Weighted clusters for the transverse-field Ising ferromagnet on a modulated hyperoctagon lattice, J = (−1, −0.5, −0.6), h = 1.2

Spins 1/2 with Pauli matrices X, Y, Z sit on an infinite hyperoctagon lattice with a periodic pattern of couplings. Its 3D cell has eight sites (A1 to A6, B1, B2), and A6(0,1,0) is A6 shifted by (0,1,0) cells. Each cell's twelve bonds form three symmetry classes:
class 1, J₁ = −1: A1–A2, A3–A5, A4–A6 (making dimers)
class 2, J₂ = −0.5: A1–A3, A2–A6(0,1,0), A4–A5(1,0,1) (making dimers)
class 3, J₃ = −0.6: A1–B2(0,1,0), A2–B1, A3–B1(−1,0,0), A4–B1, A5–B2, A6–B2(0,0,1) (making three-arm stars)
H = Σ J ZᵢZⱼ − h Σ Xᵢ counts each bond once, with h = 1.2. Bound the ground-state energy per site, e.

Bounds are rounded outwards (lower ones down, upper ones up). Gaps and percentages come from the printed numbers.

Let z₁, z₂, z₃ be the means of ⟨ZZ⟩ over each class and x(A), x(B) those of ⟨X⟩ over each letter's sites. Then e = −0.375 z₁ − 0.1875 z₂ − 0.45 z₃ − 0.9 x(A) − 0.3 x(B). A site's X term anticommutes with its half of its bonds, of norm 1.05 at an A site and 0.9 at a B site. Their squares add, so e ≥ −(3/4)√(1.2² + 1.05²) − (1/4)√(1.2² + 0.9²) ≥ −1.5709.

Any state bounds e from above. These repeat a unit along the given cell vectors, perhaps with commuting or disjoint gates on top, so that interval arithmetic can evaluate them on the infinite lattice.
optimized unit | repeated by | e ≤
eight unentangled spins | (1,0,0) (0,1,0) (0,0,1) | −1.3689
eight spins with 12 commuting gates exp(−iθSᶻSᶻ), one a bond, in local axes | (1,0,0) (0,1,0) (0,0,1) | −1.3871
one 16-site cluster | (1,1,0) (1,0,1) (0,1,1) | −1.3845
one 16-site cluster joined by two 4-site, two 3-site and one 2-site gate | (1,1,0) (1,0,1) (0,1,1) | −1.3896

For Anderson's cluster bound, spread one cell's total couplings, −3 for z₁, −1.5 for z₂, −3.6 for z₃, −7.2 for x(A) and −2.4 for x(B), over the matching terms in a cluster, to make an operator W. Averaged over its symmetry copies, ⟨W⟩ = 8e in the ground state, so e ≥ λ/8 for its lowest eigenvalue λ. The weights can be tuned, and other terms added with weights that cancel over equivalent places, since neither changes that average. These are four of 34 clusters tried with tuned weights, each the best trade-off of bound and simplicity in its size range, except IV, picked as a weaker contrast:
I, a class-1 bond with its four neighbours: A1, A2, A3, A6(0,1,0), B1, B2(0,1,0)
II, a class-1 bond with its four neighbours and two further sites: A1, A2, A3, A6(0,1,0), B1, B2(0,1,0), A3(1,0,0), A6(0,1,−1)
III, B1 with its three neighbours and six further sites: B1, A2, A4, A3(1,0,0), A1, A6, A5(1,0,0), A1(1,0,0), A6(0,1,0), A5(1,0,1)
IV, a decagon: A1, A2, B1, A4, A6, A2(0,−1,0), A1(0,−1,0), B2, A5, A3

The table has certified lower bounds on e, with the number of free weights in brackets. The gap is from a row's best bound to the best trial state's energy, relative to that energy's magnitude, 1.3896.
cluster | sites | bonds by class | equal weights | tuned weights | added pair terms | added three-site terms | gap | seconds
I | 6 | 1+2+2 | −1.5265 | −1.4251 (1) | none free | none free | 2.6% | 0.2
II | 8 | 1+2+4 | −1.5251 | −1.4133 (3) | −1.4133 (5) | none free | 1.7% | 0.2
III | 10 | 3+3+3 | −1.4615 | −1.4085 (2) | none free | none free | 1.4% | 0.4
IV | 10 | 4+2+4 | −1.4283 | −1.4283 (5) | −1.4283 (21) | −1.4283 (91) | 2.8% | 0.7
On III, tuned weights close 74% of the gap from −1.4615, added pair terms none and added three-site terms none. The 8 sites of II beat the 10 of IV by 0.015.

Number the sites of III from 1 to 10. Each row's terms share its weight evenly.
for | terms | equal weight | mean in a ground state of that W | tuned weight
z₁ | 2–5, 3–6, 4–7 | −3 | 0.635 | −3
z₂ | 2–9, 3–10, 4–8 | −1.5 | 0.410 | −1.5
z₃ | 1–2, 1–3, 1–4 | −3.6 | 0.615 | −3.6
x(A) | 2, 3, 4 | −2.4 | 0.568 | −5.2
x(A) | 5, 6, 7 | −2.4 | 0.751 | −1.4
x(A) | 8, 9, 10 | −2.4 | 0.904 | −0.6
x(B) | 1 | −2.4 | 0.676 | −2.4
Equal weights let x(A) be 0.568 on site 2 but 0.904 on the equivalent site 8. Tuning gives these two terms the weights −1.7 and −0.20, and both means become 0.724 in a mixture of the tuned W's lowest states. With these rounded weights, interval Cholesky factorization proves W ≥ −11.2678, so e ≥ −1.4085.

So −1.4085 ≤ e ≤ −1.3896, which is 0.0207 to 0.0396 below the unentangled state's −1.3689. Quantum Monte Carlo on 1728 sites at temperature 1/10 gives an uncertified −1.3906 ± 0.0003, 95% of the way from the lower bound to the upper.
uncertified mean | optimum of cluster III | best trial state | difference × coefficient in e
z₁ | 0.5774 | 0.6207 | −0.0162
z₂ | 0.5251 | 0.5636 | −0.0072
z₃ | 0.4796 | 0.5576 | −0.0351
x(A) | 0.7240 | 0.6562 | 0.0610
x(B) | 0.7534 | 0.6990 | 0.0163
The last column adds up to 0.0188, which differs from cluster III's gap of 0.0189 owing to rounding.

Retuning cluster III, without added terms, at other values of h gives these bounds, beside some of its uncertified means:
h | e ≥ | x(A) | x(B)
0.45 | −1.0633 | 0.22 | 0.25
0.7 | −1.1372 | 0.36 | 0.40
0.95 | −1.2492 | 0.53 | 0.57
1.45 | −1.6080 | 0.84 | 0.87
1.7 | −1.8281 | 0.90 | 0.92
2.2 | −2.2941 | 0.95 | 0.96
Used as a trial state at another h, the original ground state has energy e + (−0.75 x(A) − 0.25 x(B))(h − 1.2), which can't be below that row's bound. Since e ≤ −1.3896, h = 1.45 gives 0.75 x(A) + 0.25 x(B) ≤ (−1.6080 + 1.3896)/(−0.25) ≤ 0.874 and h = 0.95 gives 0.75 x(A) + 0.25 x(B) ≥ (−1.2492 + 1.3896)/0.25 ≥ 0.561.